Local energies for the quantum dimer model on a graph of twelve sites and 23 bonds

The bonds ⟨ij⟩ are 1–2, 1–3, 2–3, 2–4, 2–5, 3–5, 3–6, 3–7, 4–5, 4–8, 4–9, 5–7, 5–9, 5–10, 6–7, 7–10, 8–9, 8–11, 9–10, 9–11, 9–12, 10–12, 11–12. The states are the coverings of all sites by disjoint bonds. Each way of re-pairing two dimers has amplitude −t, and adds v to the energy of the covering that allows it. Enclose the lowest eigenvalue E₀ for
  (a) t = 1; v = −2
  (b) t = 1; v = 0
  (c) t = 3; v = 5

Bounds are rounded outwards (lower ones down, upper ones up). Percentages come from the rounded numbers as printed.

(a) No off-diagonal element is positive, so by Perron–Frobenius some ground state is nonnegative and has every symmetry. Up to the site permutation (1 6)(2 7)(4 10)(8 12), the amplitudes (with their weights) are ψ₁ on [1–2 3–5 4–8 6–7 9–10 11–12] (2), ψ₂ on [1–2 3–5 4–8 6–7 9–11 10–12] (1), ψ₃ on [1–2 3–6 4–5 7–10 8–9 11–12] (2), ψ₄ on [1–2 3–6 4–5 7–10 8–11 9–12] (2), ψ₅ on [1–2 3–6 4–8 5–7 9–10 11–12] (2), ψ₆ on [1–2 3–6 4–8 5–7 9–11 10–12] (2), ψ₇ on [1–2 3–6 4–8 5–9 7–10 11–12] (2), ψ₈ on [1–2 3–6 4–9 5–7 8–11 10–12] (2). The weight w counts the configurations that share an amplitude. H is symmetric for the squared norm Σ wψ², and ⟨H⟩ = Σ wψ(Hψ)/Σ wψ². On the amplitudes, H acts as
  (Hψ)₁ = −6ψ₁ − ψ₂ − ψ₅ − ψ₈
  (Hψ)₂ = −2ψ₁ − 8ψ₂ − 2ψ₆
  (Hψ)₃ = −4ψ₃ − ψ₄ − ψ₇
  (Hψ)₄ = −ψ₃ − 2ψ₄
  (Hψ)₅ = −ψ₁ − 6ψ₅ − ψ₆ − ψ₇
  (Hψ)₆ = −ψ₂ − ψ₅ − 6ψ₆ − ψ₈
  (Hψ)₇ = −ψ₃ − ψ₅ − 4ψ₇
  (Hψ)₈ = −ψ₁ − ψ₆ − 4ψ₈
The row sums are −9, −12, −6, −3, −9, −9, −6, −6, so E₀ ≥ −12 (Gershgorin).

For any positive ψ, the lowest level is a weighted average of the entry-by-entry ratios Hψ/ψ, as the overlap of ψ with that nonnegative ground state shows. So the least ratio is a lower bound (Barta), while ⟨H⟩ is an upper bound. ψ = (1, 2, 1, 1, 1, 1, 1, 1) gives Hψ = (−10, −20, −6, −3, −9, −10, −6, −6), with ratios −10, −10, −6, −3, −9, −10, −6, −6. The least gives E₀ ≥ −10, and ⟨H⟩ = (−20 − 40 − 12 − 6 − 18 − 20 − 12 − 12)/(2 + 4 + 2 + 2 + 2 + 2 + 2 + 2) = −70/9 ≤ −7.7777.

ψ = (8, 20, 1, 1, 5, 8, 2, 3) gives Hψ = (−76, −192, −7, −3, −48, −76, −14, −28), with ratios of about −9.5, −9.6, −7, −3, −9.6, −9.5, −7, −9.33. The least gives E₀ ≥ −48/5 = −9.6, and ⟨H⟩ = (−1216 − 3840 − 14 − 6 − 480 − 1216 − 56 − 168)/(128 + 400 + 2 + 2 + 50 + 128 + 8 + 18) = −1749/184 ≤ −9.5054.

Hence −9.6 ≤ E₀ ≤ −9.5054, a gap of 6.3% of the trial energy's depth below the best unsymmetrized configuration (at −8). Numerically (uncertified) E₀ ≈ −9.5451, so the lower bound has 58% of the slack.

(b) Now
  (Hψ)₁ = −ψ₂ − ψ₅ − ψ₈
  (Hψ)₂ = −2ψ₁ − 2ψ₆
  (Hψ)₃ = −ψ₄ − ψ₇
  (Hψ)₄ = −ψ₃
  (Hψ)₅ = −ψ₁ − ψ₆ − ψ₇
  (Hψ)₆ = −ψ₂ − ψ₅ − ψ₈
  (Hψ)₇ = −ψ₃ − ψ₅
  (Hψ)₈ = −ψ₁ − ψ₆
The row sums are −3, −4, −2, −1, −3, −3, −2, −2, so E₀ ≥ −4.

ψ = (3, 4, 1, 1, 3, 3, 2, 2) gives Hψ = (−9, −12, −3, −1, −8, −9, −4, −6), with ratios of about −3, −3, −3, −1, −2.67, −3, −2, −3. The least gives E₀ ≥ −3, and ⟨H⟩ = (−54 − 48 − 6 − 2 − 48 − 54 − 16 − 24)/(18 + 16 + 2 + 2 + 18 + 18 + 8 + 8) = −14/5 = −2.8.

ψ = (13, 18, 3, 2, 11, 13, 5, 9) gives Hψ = (−38, −52, −7, −3, −31, −38, −14, −26), with ratios of about −2.92, −2.89, −2.33, −1.5, −2.82, −2.92, −2.8, −2.89. The least gives E₀ ≥ −38/13 ≥ −2.9231, and ⟨H⟩ = (−988 − 936 − 42 − 12 − 682 − 988 − 140 − 468)/(338 + 324 + 18 + 8 + 242 + 338 + 50 + 162) = −532/185 ≤ −2.8756.

Hence −2.9231 ≤ E₀ ≤ −2.8756, a gap of 1.7% of the trial energy's depth below the best unsymmetrized configuration (at 0). Numerically E₀ ≈ −2.8850, so the lower bound has 80% of the slack.

(c) Now
  (Hψ)₁ = 15ψ₁ − 3ψ₂ − 3ψ₅ − 3ψ₈
  (Hψ)₂ = −6ψ₁ + 20ψ₂ − 6ψ₆
  (Hψ)₃ = 10ψ₃ − 3ψ₄ − 3ψ₇
  (Hψ)₄ = −3ψ₃ + 5ψ₄
  (Hψ)₅ = −3ψ₁ + 15ψ₅ − 3ψ₆ − 3ψ₇
  (Hψ)₆ = −3ψ₂ − 3ψ₅ + 15ψ₆ − 3ψ₈
  (Hψ)₇ = −3ψ₃ − 3ψ₅ + 10ψ₇
  (Hψ)₈ = −3ψ₁ − 3ψ₆ + 10ψ₈
The row sums are 6, 8, 4, 2, 6, 6, 4, 4, so E₀ ≥ 2.

ψ = (1, 1, 3, 5, 1, 1, 2, 1) gives Hψ = (6, 8, 9, 16, 3, 6, 8, 4), with ratios 6, 8, 3, 3.2, 3, 6, 4, 4. The least gives E₀ ≥ 3, and ⟨H⟩ = (12 + 8 + 54 + 160 + 6 + 12 + 32 + 8)/(2 + 1 + 18 + 50 + 2 + 2 + 8 + 2) = 292/85 ≤ 3.4353.

ψ = (2, 2, 12, 20, 3, 2, 7, 2) gives Hψ = (9, 16, 39, 64, 12, 9, 25, 8), with ratios of about 4.5, 8, 3.25, 3.2, 4, 4.5, 3.57, 4. The least gives E₀ ≥ 16/5 = 3.2, and ⟨H⟩ = (36 + 32 + 936 + 2560 + 72 + 36 + 350 + 32)/(8 + 4 + 288 + 800 + 18 + 8 + 98 + 8) = 2027/616 ≤ 3.2906.

Hence 3.2 ≤ E₀ ≤ 3.2906, a gap of 5.3% of the trial energy's depth below the best unsymmetrized configuration (at 5). Numerically E₀ ≈ 3.2609, so the lower bound has 67% of the slack.